Finite-size gap criteria for a qutrit chain with a matrix-product ground state

On an infinite chain with the states |0⟩, |1⟩, |2⟩, Ω has amplitudes ⋯A(s₁)A(s₂)⋯, where
A(0) = [[0,0], [2,2]]
A(1) = [[1,1], [−1,−1]]
A(2) = [[2,0], [0,1]]
In H = Σhᵢ, each h projects 2 adjacent sites on the kernel of their density matrix in Ω. Bound the bulk gap Δ.

All bounds are rounded outwards (lower ones down, upper ones up). The percentage width comes from the printed bounds, as does the percentage after “at least”, which is rounded down.

The entries of A(s₁)A(s₂) give the 2-site states that occur in Ω:
(1,1): 2|10⟩ + 2|12⟩ + 2|21⟩ + 4|22⟩
(1,2): 2|10⟩ + |12⟩ + 2|21⟩
(2,1): 4|00⟩ + 4|02⟩ − 2|10⟩ − 2|12⟩ + 2|20⟩ − |21⟩
(2,2): 4|00⟩ + 2|02⟩ − 2|10⟩ − |12⟩ + 2|20⟩ − |21⟩ + |22⟩
They span 4 of 9 dimensions. Products of length 2 span all 2×2 matrices and 3 sites have exactly 4 zero-energy states. So on any longer stretch those differ only by their end indices, and Ω is the infinite chain's only one. The range of h is the orthogonal complement, spanned by these vectors:
|01⟩
|11⟩
|00⟩ − 2|20⟩; 2|10⟩ + |20⟩ − 2|21⟩; 3|02⟩ − 2|10⟩ + 8|12⟩ − |20⟩ − 2|21⟩ − 2|22⟩

H² is H plus anticommutators, and only those of overlapping terms can be negative. Projectors obey {h₁,h₂} ≥ −c(h₁ + h₂), where c² is the largest eigenvalue x < 1 of h₁h₂. Its distinct blocks with such an x above 0:
On the 25 states connected to |000⟩ h₁ and h₂ have ranks 13 and 13; x = 0.875
So c ≤ 0.936: H² ≥ (1 − 2c)H has coefficient −0.872 and fails.

Finite-size criteria. Let εₘ be the least nonzero level of m consecutive terms. Here ε₅ ≥ 0.0808, so for weights wⱼ the translates of (Σwⱼhⱼ)² sum to at least ε₅(Σwⱼ)²H/5, by Cauchy–Schwarz. That sum counts the products of terms n apart with weight qₙ = Σwⱼwⱼ₊ₙ. Compared with q₁H², it lacks only products of commuting terms, which are ≥ 0, and h² = h bounds its excess.
Knabe's flat weights: w = (1, 1, 1, 1, 1), q = (5, 4, 3, 2, 1), so 4H² + H ≥ (5²/5)·0.0808H, which is empty unless ε₅ > 1/5.
Gosset and Mozgunov's j(m + 1 − j): w = (5, 8, 9, 8, 5), q = (259, 224, 154, 80, 25), so 224H² + 35H ≥ (35²/5)·0.0808H, which is empty unless ε₅ > 1/7.

The transfer map E(X) = ΣA(s)XA(s)ᵀ is [[5,1,1,1], [−1,1,−1,−1], [−1,−1,1,−1], [5,5,5,6]] on X₁₁,X₁₂,X₂₁,X₂₂. From (x − 2)(x − 6)(x² − 5x + 7) = 0 its top eigenvalue is λ = 6, with left eigenvector L = [[10,5], [5,4]] and right R = [[2,−1], [−1,4]]. The next in modulus is 2.65e^(±0.11πi), so the correlation length is 1.22.

One site has density matrix [[64,8,44], [8,16,13], [44,13,76]]/156. A single mode Σₓe^(ikx)(Oₓ − ⟨O⟩)Ω is orthogonal to Ω, so Δ is at most its energy f/S, where f and S are the Fourier sums over all x of ⟨O₀†HOₓ⟩ and of the connected Cₓ = ⟨O₀†Oₓ⟩:
O | ⟨O⟩ | C₀, C₁, C₂ | f | k | S | Δ ≤
|0⟩⟨0| | 16/39 | 368/1521, 160/1521, 272/4563 | 0.125 + 0.0130 cos k | 0 | 0.669 | 0.207
|0⟩⟨1| | 2/39 | 152/1521, −4/1521, 1/4563 | 0.1002 − 0.06056 cos k | 0 | 0.09872 | 0.402
|0⟩⟨2| | 11/39 | 620/1521, 1/169, −4/1521 | 0.3499 − 0.03058 cos k | π/3 | 0.4234 | 0.791
|1⟩⟨0| | 2/39 | 620/1521, −4/1521, 1/4563 | 0.564 − 0.153 cos k | 0 | 0.406 | 1.02
|1⟩⟨1| | 4/39 | 140/1521, −16/1521, −35/4563 | 0.10152 − (560/6487) cos k | 0 | 0.039852 | 0.382
|1⟩⟨2| | 1/12 | 899/1872, 77/1872, 47/2808 | 0.692 − 0.0858 cos k | 0 | 577/936 | 0.984
|2⟩⟨0| | 11/39 | 503/1521, 1/169, −4/1521 | 0.3053 − 0.02784 cos k | π/3 | 0.3465 | 0.841
|2⟩⟨1| | 1/12 | 179/1872, 77/1872, 47/2808 | 0.0619 + 0.00522 cos k | 0 | 217/936 | 0.290
|2⟩⟨2| | 19/39 | 380/1521, 40/507, 55/1521 | 0.1484 − 0.03632 cos k | 0 | 0.5229 | 0.215
Optimizing a plane wave of one tensor B that replaces the A's on 1, 2, 3, 4, 5 sites (8, 24, 72, 216, 648 parameters, 3 s) gives Δ ≤ 0.1054, 0.1049, 0.1048, 0.1047, 0.1047 at k = 0.

The lower bounds from each length follow, but no length makes a finite-size criterion positive. A semidefinite program also finds a γ for which H² − γH splits into positive m-term pieces and positive distant products, so Δ ≥ γ.
m | largest matrix | εₘ ≥ | unknowns in the program | γ | seconds
2 | 25 | 0.0643 | 8 | fails (≈ −0.0014) | 0.02
3 | 79 | 0.0714 | 233 | 0.0927 | 0.1
4 | 241 | 0.0767 | 2852 | 0.1006 | 9
5 | 727 | 0.0808 | – | not run | 0.5

So 0.1006 ≤ Δ ≤ 0.1047, a width of 3.9% of the upper bound. The level ε₅ ≤ 0.0809, with 8, 21, 29, 29, 13% of its energy on successive terms, lies at least 19% below Δ: the ends put it inside the bulk gap.

Multiplying A(0) by t and rebuilding h gives these brackets, from γ on 3 terms and B on 4 sites:
t | correlation length | Δ
1/3 | 1.16 | 0.00132 to 0.0351
1/2 | 1.13 | 0.0255 to 0.0758
1 | 1.22 | 0.0927 to 0.105
2 | 0.659 | 0.101 to 0.285
3 | 0.445 | 0.115 to 0.479